Three-index conditions on a few orbitals: silabenzene (C₅H₆Si) with C1–H1 at 1.6 Å, (10e, 10o)

The model geometry is planar C2v, with these bond lengths in Å: C1–C2, C1–C5 1.39; C2–C3, C4–C5 1.38; Si–C3, Si–C4 1.80; C1–H1 1.08; C2–H2, C5–H6 1.08; C3–H3, C4–H5 1.08; Si–H4 1.45. Angles: C5–C1–C2 126°, C3–C2–C1 126°, H2–C2–C1 116°, H3–C3–C2 118°. From there C1–H1 is set to 1.6 Å, the pieces moving rigidly. H is the Coulomb Hamiltonian of 10 electrons in the 10 natural orbitals of a ¹A₁ CASSCF/6-31G solution, with 20 inner orbitals (11 a₁, 1 b₁, 8 b₂) kept full. This finite model is defined by its integrals in double precision, and its lower bounds say nothing about the continuum.

Orbitals (C2v labels; main atomic weights):
1 (a₁): σ(Si–H4); H4 1s 52%, Si 3p 31%
2 (b₁): π(C–C, Si–C); C1/C2/C5 2p 60%, C3/C4 2p 30%
3 (a₁): σ(C1–H1); H1 1s 50%, C1 2p 39%
4 (a₂): π(C2–C3, C4–C5); C3/C4 2p 52%, C2/C5 2p 48%
5 (b₁): π(C–C, Si–C); Si 3p 37%, C1 2p 32%, C3/C4 2p 22%
6 (b₁): π*(C–C, Si–C); Si 3p 43%, C1 2p 28%
7 (a₂): π*(C2–C3, C4–C5); C2/C5 2p 52%, C3/C4 2p 47%
8 (a₁): σ*(C1–H1); H1 1s 50%, C1 2p 35%
9 (b₁): π*(C–C, Si–C); C2/C5 2p 39%, C3/C4 2p 30%, C1 2p 20%
10 (a₁): σ*(Si–H4); H4 1s 45%, Si 3s 27%

The determinant Φ with occupations |2222200000⟩ lies at −481.5088 hartree. E is H's lowest singlet eigenvalue, in millihartree (mEh) from there, and −E will be called the correlation energy. On which orbitals must T1 and T2′ be imposed to mend the DQG lower bound?

Energy bounds are rounded outwards (lower ones down, upper ones up). The gaps and percentages that follow come from the printed numbers.

⟨H⟩ is linear in the one- and two-electron density matrices (the moments), so its minimum under conditions that every state obeys is a lower bound, here certified in interval arithmetic. The minimizing moments are called the optimum. With annihilators a, occupations n = a†a and their total N, ⟨B†B⟩ ≥ 0 for any linear combination B of monomials aa (D), a†a† (Q) or a†a (G). For aaa (T1) or a†aa (T2), the three-electron terms cancel in ⟨B†B + BB†⟩ ≥ 0. T2′ is ⟨B†B + CC†⟩ ≥ 0, where C is of type a†aa and B adds single annihilators to it. The moments are spin-invariant, and obey the sum rules ⟨X(N − 10)⟩ = ⟨XS_z⟩ = 0 for X = 1 or a†a.

Full CI (5,068 ¹A₁ functions) gives a state Ψ with the leading weights |2222200000⟩ 0.817, |2221111000⟩ 0.034, |2202200200⟩ 0.033, |2222020000⟩ 0.029, |2220202000⟩ 0.019, |2121201010⟩ 0.015 and occupations 1.977, 1.951, 1.915, 1.895, 1.869, 0.131, 0.108, 0.085, 0.047, 0.023. Ψ proves E ≤ −131.807 and is numerically exact, so a lower bound's gap to that is its own slack. DQG gives E ≥ −151.64 in 0.5 s, a gap of 19.833 mEh, or 15% of the correlation energy.

Restricted to k orbitals, T1 and T2′ are matrices with one row for each operator, or k(2k² − k + 1) spin-adapted rows. The DQG optimum, with (uncertified) occupations 1.974, 1.939, 1.909, 1.885, 1.855, 0.143, 0.118, 0.092, 0.059, 0.026, violates them by over 10⁻⁵ on 24 of the 45 pairs, 114 of the 120 triples and 210 of the 210 quadruples of orbitals. An eigenvalue is the least value of a condition's mean square over B with coefficients of norm 1. Each line below adds the conditions on one of the most violated sets to DQG, or on all sets of a size at once, as separate matrices.
orbitals | rows | lowest eigenvalue | E ≥ | DQG gap closed
{4,8} | 14 | −0.0091 | −151.57 | 0.4%
{2,9} | 14 | −0.0077 | −151.51 | 0.7%
{2,4,6} | 48 | −0.012 | −151.14 | 2.5%
{2,5,7} | 48 | −0.012 | −151.31 | 1.7%
{5,7,9} | 48 | −0.012 | −151.05 | 3.0%
{2,4,7,9} | 116 | −0.020 | −149.94 | 8.6%
{4,5,6,7} | 116 | −0.018 | −150.74 | 4.5%
{3,4,7,8} | 116 | −0.016 | −151.17 | 2.4%
{2,5,6,9} | 116 | −0.016 | −150.06 | 8.0%
all pairs | 630 | – | −151.13 | 2.6%
all triples | 5760 | – | −149.14 | 13%

Now grow the best of those quadruples, 2 [π(C–C, Si–C)], 4 [π(C2–C3, C4–C5)], 7 [π*(C2–C3, C4–C5)] and 9 [π*(C–C, Si–C)], by adding each time the orbital that exposes the lowest eigenvalue. The DQG optimum violates T1 on the set. Take B₁ = a₉↓a₉↑a₇↑, B₂ = a₇↑a₂↓a₂↑ and B₃ = a₇↑a₄↓a₄↑ (braces are anticommutators).
rounded mean of | Ψ | DQG
{B₁†, B₁} = n₇↑n₉↑n₉↓ + (1−n₇↑)(1−n₉↑)(1−n₉↓) = 1 − n₇↑ − n₉↑ − n₉↓ + n₇↑n₉↑ + n₇↑n₉↓ + n₉↑n₉↓ | 0.9161 | 0.9374
{B₂†, B₂} = n₂↑n₂↓n₇↑ + (1−n₂↑)(1−n₂↓)(1−n₇↑) | 0.0443 | 0.0315
{B₃†, B₃} = n₄↑n₄↓n₇↑ + (1−n₄↑)(1−n₄↓)(1−n₇↑) | 0.0070 | 0.0052
{B₁†, B₂} = [n₇↑ + (1−n₇↑)]a†₉↑a†₉↓a₂↓a₂↑ = a†₉↑a†₉↓a₂↓a₂↑ | −0.0497 | −0.0244
{B₁†, B₃} = [n₇↑ + (1−n₇↑)]a†₉↑a†₉↓a₄↓a₄↑ = a†₉↑a†₉↓a₄↓a₄↑ | −0.0399 | −0.0761
{B₂†, B₃} = [n₇↑ + (1−n₇↑)]a†₂↑a†₂↓a₄↓a₄↑ = a†₂↑a†₂↓a₄↓a₄↑ | 0.0100 | 0.0131
For B = B₁ − 3B₂ + 9B₃, the last column gives ⟨B†B + BB†⟩ = 0.9374 + 9×0.0315 + 81×0.0052 + 6×0.0244 − 18×0.0761 − 54×0.0131 = −0.2887, against 0.9218 in Ψ.
The DQG optimum violates T2′ on the set. Take B₁ = n₂↓a₂↑, B₂ = a₂↑, B₃ = a†₄↑a₉↑a₇↑ and B₄ = a†₉↓a₉↑a₂↓, with {B₁†, B₃} = 0.
rounded mean of | Ψ | DQG
{B₁†, B₁} = n₂↑n₂↓ + (1−n₂↑)n₂↓ = n₂↓ | 0.9757 | 0.9696
B₂†B₂ = n₂↑ | 0.9757 | 0.9696
{B₃†, B₃} = (1−n₄↑)n₇↑n₉↑ + n₄↑(1−n₇↑)(1−n₉↑) | 0.9137 | 0.9343
{B₄†, B₄} = n₂↓n₉↑(1−n₉↓) + (1−n₂↓)(1−n₉↑)n₉↓ | 0.0136 | 0.0059
B₁†B₂ = n₂↑n₂↓ | 0.9584 | 0.9580
{B₁†, B₄} = a†₉↓a₉↑a₂↓a†₂↑a†₂↓a₂↓ = −a†₂↑a†₉↓a₉↑a₂↓ | −0.0040 | −0.0065
B₂†B₃ = a†₂↑a†₄↑a₉↑a₇↑ | −0.0169 | −0.0189
B₂†B₄ = a†₂↑a†₉↓a₉↑a₂↓ | 0.0040 | 0.0065
{B₃†, B₄} = −[n₉↑ + (1−n₉↑)]a†₇↑a†₉↓a₄↑a₂↓ = −a†₇↑a†₉↓a₄↑a₂↓ | −0.0538 | −0.0692
For B = 4B₁ − 4B₂ + B₃ + 10B₄ and C = 4B₁ + B₃ + 10B₄, the last column gives ⟨B†B + CC†⟩ = 16×0.9696 + 16×0.9696 + 0.9343 + 100×0.0059 − 32×0.9580 − 80×0.0065 + 8×0.0189 − 80×0.0065 − 20×0.0692 = −0.3773, against 1.2465 in Ψ. With 116 rows on {2,4,7,9} (0.6 s), E ≥ −149.94: 8.6% of the DQG gap is closed.

Adding orbital 1, 3, 5, 6, 8 or 10 would expose an eigenvalue of −0.0020, −0.0064, −0.012, −0.013, −0.0084 or −0.0060, so 6 [π*(C–C, Si–C)] is next. The previous optimum violates T1 on the enlarged set. Take B₁ = a₉↓a₆↑a₂↑ and B₂ = a₇↓a₆↑a₄↑.
rounded mean of | Ψ | optimum
{B₁†, B₁} = n₂↑n₆↑n₉↓ + (1−n₂↑)(1−n₆↑)(1−n₉↓) = 1 − n₂↑ − n₆↑ − n₉↓ + n₂↑n₆↑ + n₂↑n₉↓ + n₆↑n₉↓ | 0.0108 | 0.0127
{B₂†, B₂} = n₄↑n₆↑n₇↓ + (1−n₄↑)(1−n₆↑)(1−n₇↓) | 0.0073 | 0.0032
{B₁†, B₂} = [n₆↑ + (1−n₆↑)]a†₂↑a†₉↓a₇↓a₄↑ = a†₂↑a†₉↓a₇↓a₄↑ | −0.0052 | −0.0085
In the last column the cross term's size exceeds the Cauchy–Schwarz limit √(0.0127×0.0032) = 0.0064. For B = B₁ + 2B₂, ⟨B†B + BB†⟩ = 0.0127 + 4×0.0032 − 4×0.0085 = −0.0085, against 0.0192 in Ψ.
The previous optimum violates T2′ on the enlarged set. Take B₁ = a†₉↓a₆↑a₄↑, B₂ = a†₆↓a₇↑a₂↑ and B₃ = a†₆↓a₉↑a₄↑, with {B₁†, B₂} = 0.
rounded mean of | Ψ | optimum
{B₁†, B₁} = n₄↑n₆↑(1−n₉↓) + (1−n₄↑)(1−n₆↑)n₉↓ = n₉↓ + n₄↑n₆↑ − n₄↑n₉↓ − n₆↑n₉↓ | 0.0417 | 0.0396
{B₂†, B₂} = n₂↑(1−n₆↓)n₇↑ + (1−n₂↑)n₆↓(1−n₇↑) | 0.0344 | 0.0329
{B₃†, B₃} = n₄↑(1−n₆↓)n₉↑ + (1−n₄↑)n₆↓(1−n₉↑) | 0.0110 | 0.0047
{B₁†, B₃} = −[n₄↑ + (1−n₄↑)]a†₆↑a†₆↓a₉↓a₉↑ = −a†₆↑a†₆↓a₉↓a₉↑ | −0.0082 | −0.0143
{B₂†, B₃} = [(1−n₆↓) + n₆↓]a†₂↑a†₇↑a₉↑a₄↑ = a†₂↑a†₇↑a₉↑a₄↑ | −0.0134 | −0.0138
For B = B₁ + B₂ + 2B₃, the last column gives ⟨B†B + BB†⟩ = 0.0396 + 0.0329 + 4×0.0047 − 4×0.0143 − 4×0.0138 = −0.0211, against 0.0337 in Ψ. With 230 rows on {2,4,6,7,9} (0.7 s), E ≥ −147.22: 22% of the DQG gap is closed.

Adding orbital 1, 3, 5, 8 or 10 would expose an eigenvalue of −0.0024, −0.0080, −0.016, −0.0065 or −0.0071, so 5 [π(C–C, Si–C)] is next. The previous optimum violates T1 on the enlarged set. Take B₁ = a₇↑a₅↓a₄↑ and B₂ = a₆↑a₅↓a₅↑.
rounded mean of | Ψ | optimum
{B₁†, B₁} = n₄↑n₅↓n₇↑ + (1−n₄↑)(1−n₅↓)(1−n₇↑) = 1 − n₄↑ − n₅↓ − n₇↑ + n₄↑n₅↓ + n₄↑n₇↑ + n₅↓n₇↑ | 0.0302 | 0.0316
{B₂†, B₂} = n₅↑n₅↓n₆↑ + (1−n₅↑)(1−n₅↓)(1−n₆↑) | 0.0055 | 0.0014
{B₁†, B₂} = [n₅↓ + (1−n₅↓)]a†₄↑a†₇↑a₆↑a₅↑ = a†₄↑a†₇↑a₆↑a₅↑ | 0.0068 | 0.0132
In the last column the cross term's size exceeds the Cauchy–Schwarz limit √(0.0316×0.0014) = 0.0067. For B = B₁ − 2B₂, ⟨B†B + BB†⟩ = 0.0316 + 4×0.0014 − 4×0.0132 = −0.0156, against 0.0250 in Ψ.
The previous optimum violates T2′ on the enlarged set. Take B₁ = a†₂↓a₇↑a₅↑, B₂ = a†₅↓a₉↑a₄↑ and B₃ = a†₅↓a₇↑a₂↑, with {B₁†, B₂} = 0.
rounded mean of | Ψ | optimum
{B₁†, B₁} = (1−n₂↓)n₅↑n₇↑ + n₂↓(1−n₅↑)(1−n₇↑) = n₂↓ − n₂↓n₅↑ − n₂↓n₇↑ + n₅↑n₇↑ | 0.0425 | 0.0406
{B₂†, B₂} = n₄↑(1−n₅↓)n₉↑ + (1−n₄↑)n₅↓(1−n₉↑) | 0.0338 | 0.0325
{B₃†, B₃} = n₂↑(1−n₅↓)n₇↑ + (1−n₂↑)n₅↓(1−n₇↑) | 0.0115 | 0.0081
{B₁†, B₃} = −[n₇↑ + (1−n₇↑)]a†₅↑a†₅↓a₂↓a₂↑ = −a†₅↑a†₅↓a₂↓a₂↑ | −0.0092 | −0.0156
{B₂†, B₃} = [(1−n₅↓) + n₅↓]a†₄↑a†₉↑a₇↑a₂↑ = a†₄↑a†₉↑a₇↑a₂↑ | −0.0134 | −0.0147
For B = B₁ + B₂ + 2B₃, the last column gives ⟨B†B + BB†⟩ = 0.0406 + 0.0325 + 4×0.0081 − 4×0.0156 − 4×0.0147 = −0.0157, against 0.0319 in Ψ. With 402 rows on {2,4,5,6,7,9} (1.1 s), E ≥ −140.97: 54% of the DQG gap is closed.

Adding orbital 1, 3, 8 or 10 would expose an eigenvalue of −0.0084, −0.0083, −0.0083 or −0.0066, so 1 [σ(Si–H4)] is next. With 644 rows on {1,2,4,5,6,7,9} (1.5 s), E ≥ −140.18: 58% of the DQG gap is closed.

Adding orbital 3, 8 or 10 would expose an eigenvalue of −0.0083, −0.0075 or −0.0078, so 3 [σ(C1–H1)] is next. With 968 rows on {1,2,3,4,5,6,7,9} (2.8 s), E ≥ −139.06: 63% of the DQG gap is closed.

Adding orbital 8 or 10 would expose an eigenvalue of −0.021 or −0.012, so 8 [σ*(C1–H1)] is next. With 1,386 rows on {1,2,3,4,5,6,7,8,9} (5.9 s), E ≥ −134.89: 84% of the DQG gap is closed.

Orbital 10 [σ*(Si–H4)] comes last. With 1,910 rows on {1,2,3,4,5,6,7,8,9,10} (11 s), E ≥ −132.761: 95% of the DQG gap is closed, and 0.954 mEh (0.72% of the correlation energy) is left.

Leaving one orbital out loses part of the full gain, from DQG to T1 and T2′ on all orbitals:
orbital | occupation in Ψ | E ≥ | share of the full gain lost
1 [σ(Si–H4)] | 1.977 | −135.14 | 13%
2 [π(C–C, Si–C)] | 1.951 | −143.30 | 56%
3 [σ(C1–H1)] | 1.915 | −136.72 | 21%
4 [π(C2–C3, C4–C5)] | 1.895 | −140.47 | 41%
5 [π(C–C, Si–C)] | 1.869 | −143.39 | 56%
6 [π*(C–C, Si–C)] | 0.131 | −143.45 | 57%
7 [π*(C2–C3, C4–C5)] | 0.108 | −140.44 | 41%
8 [σ*(C1–H1)] | 0.085 | −136.63 | 20%
9 [π*(C–C, Si–C)] | 0.047 | −143.36 | 56%
10 [σ*(Si–H4)] | 0.023 | −134.89 | 11%

So 6 of the 10 orbitals, with 21% of the rows, bring 57% of what all 10 gain.